Lowest level of an octomino with attractive walls

A · · ·
B C D ·
E F G H

In the union of these 8 unit squares, a particle has the energy ∫|∇ψ|² + ∮αψ², so that ∂ψ/∂n + αψ = 0 on the boundary. Here α = −0.5 on every wall. Bound the lowest eigenvalue λ, in the continuum. Then bound the probabilities of some well-occupied squares.

Bounds, including those on probabilities, are rounded outwards (lower ones down, upper ones up). Gaps and the probabilities' ranges come from the printed bounds.

A constant ψ gives λ ≤ (−0.5×14)/8 = −7/8. Along a straight run of squares, the energy per unit probability is at least the lowest level of an interval with the same length and end coefficients.

direction | runs | length | α at the ends | level ≥
along x | A | 1 | −0.5, −0.5 | −1.090
along x | BCD | 3 | −0.5, −0.5 | −0.436
along x | EFGH | 4 | −0.5, −0.5 | −0.360
along y | ABE | 3 | −0.5, −0.5 | −0.436
along y | CF, DG | 2 | −0.5, −0.5 | −0.596
along y | H | 1 | −0.5, −0.5 | −1.090

No square's two runs are cheaper than A's, so slicing gives λ ≥ −1.526.

From above, try a piecewise bilinear ψ with these corner values:

16 16  ·  ·  ·
10  8  7 10  ·
 7  5  5  9 18
 8  6  7 11 18

Summed over A to H, ∫|∇ψ|² = (304 + 78 + 40 + 88 + 30 + 16 + 120 + 394)/6 = 535/3 and ∫ψ² = (5776 + 2064 + 1426 + 2206 + 1536 + 1198 + 2364 + 7252)/36 = 11911/18. The integral of ψ² is 5483/3 where α = −0.5. So λ ≤ −13239/11911 ≤ −1.111.

Hersch's method gives each shared edge its own number p, and adds p∫ψ² over that edge to the energy on one side and −p∫ψ² on the other, which changes nothing in total. Each square then separates into intervals with these Robin coefficients at their ends (α at walls), and λ is at least the lowest square's level. The table gives each interval's two coefficients and its ground state, with rounded constants and coordinates measured within the square, and adds up the exact levels, each rounded down.

square | x ends: ground state | y ends: ground state | level ≥
A | (−0.5, −0.5): cosh(1.04x − 0.52) | (0.75, −0.5): sinh(0.340y + 0.49) | −1.090 − 0.116 = −1.206
B | (−0.5, 0.37): cosh(0.574(1−x) + 0.77) | (0.17, −0.75): cosh(0.931y + 0.18) | −0.329 − 0.866 = −1.195
C | (−0.37, −0.24): cosh(0.805(1−x) − 0.31) | (0.05, −0.5): cosh(0.745y + 0.067) | −0.648 − 0.556 = −1.204
D | (0.24, −0.5): cosh(0.644x + 0.39) | (−0.21, −0.5): cosh(0.884y − 0.24) | −0.416 − 0.781 = −1.197
E | (−0.5, 0.18): cosh(0.676(1−x) + 0.27) | (−0.5, −0.17): cosh(0.862(1−y) − 0.20) | −0.458 − 0.744 = −1.202
F | (−0.18, −0.35): cosh(0.750x − 0.24) | (−0.5, −0.05): cosh(0.798(1−y) − 0.063) | −0.563 − 0.638 = −1.201
G | (0.35, −0.75): cosh(0.871x + 0.43) | (−0.5, 0.21): cosh(0.660(1−y) + 0.33) | −0.759 − 0.436 = −1.195
H | (0.75, −0.5): sinh(0.340x + 0.49) | (−0.5, −0.5): cosh(1.04y − 0.52) | −0.116 − 1.090 = −1.206

Hence λ ≥ −1.206, set by A and H. Subdividing tightens this. Each row below uses the optimal p on its grid for the lower bound, and Rayleigh–Ritz with piecewise biquadratic functions for the upper one. Graded parts grow as 1:3:5:… from both ends.

parts per side | numbers p | functions | lower | upper | gap/(−upper) | time
1 | 9 | 47 | −1.202 | −1.189 | 1.1% | 5 ms
2 equal | 50 | 157 | −1.1958 | −1.1905 | 0.45% | 10 ms
4 graded | 228 | 569 | −1.1928 | −1.1913 | 0.13% | 20 ms
8 graded | 968 | 2161 | −1.19187 | −1.19147 | 0.034% | 60 ms
16 graded | 3984 | 8417 | −1.191600 | −1.191501 | 0.0083% | 0.3 s

Add a potential ±v where the ground state has probability P. As a trial state it gives λ(±v) ≤ λ ± vP, so with λ ≤ −1.191501, Hersch's lower bounds on λ(+v) and λ(−v) confine P.

place | v | λ(+v) ≥ | λ(−v) ≥ | proved range of P | best trial state
H | 0.01 | −1.188490 | −1.195008 | 30.1% to 35.1% | 32.6%
A | 0.01 | −1.189012 | −1.194476 | 24.8% to 29.8% | 27.3%
G | 0.05 | −1.187239 | −1.196316 | 8.5% to 9.7% | 9.1%
B | 0.05 | −1.187786 | −1.195782 | 7.4% to 8.6% | 8.0%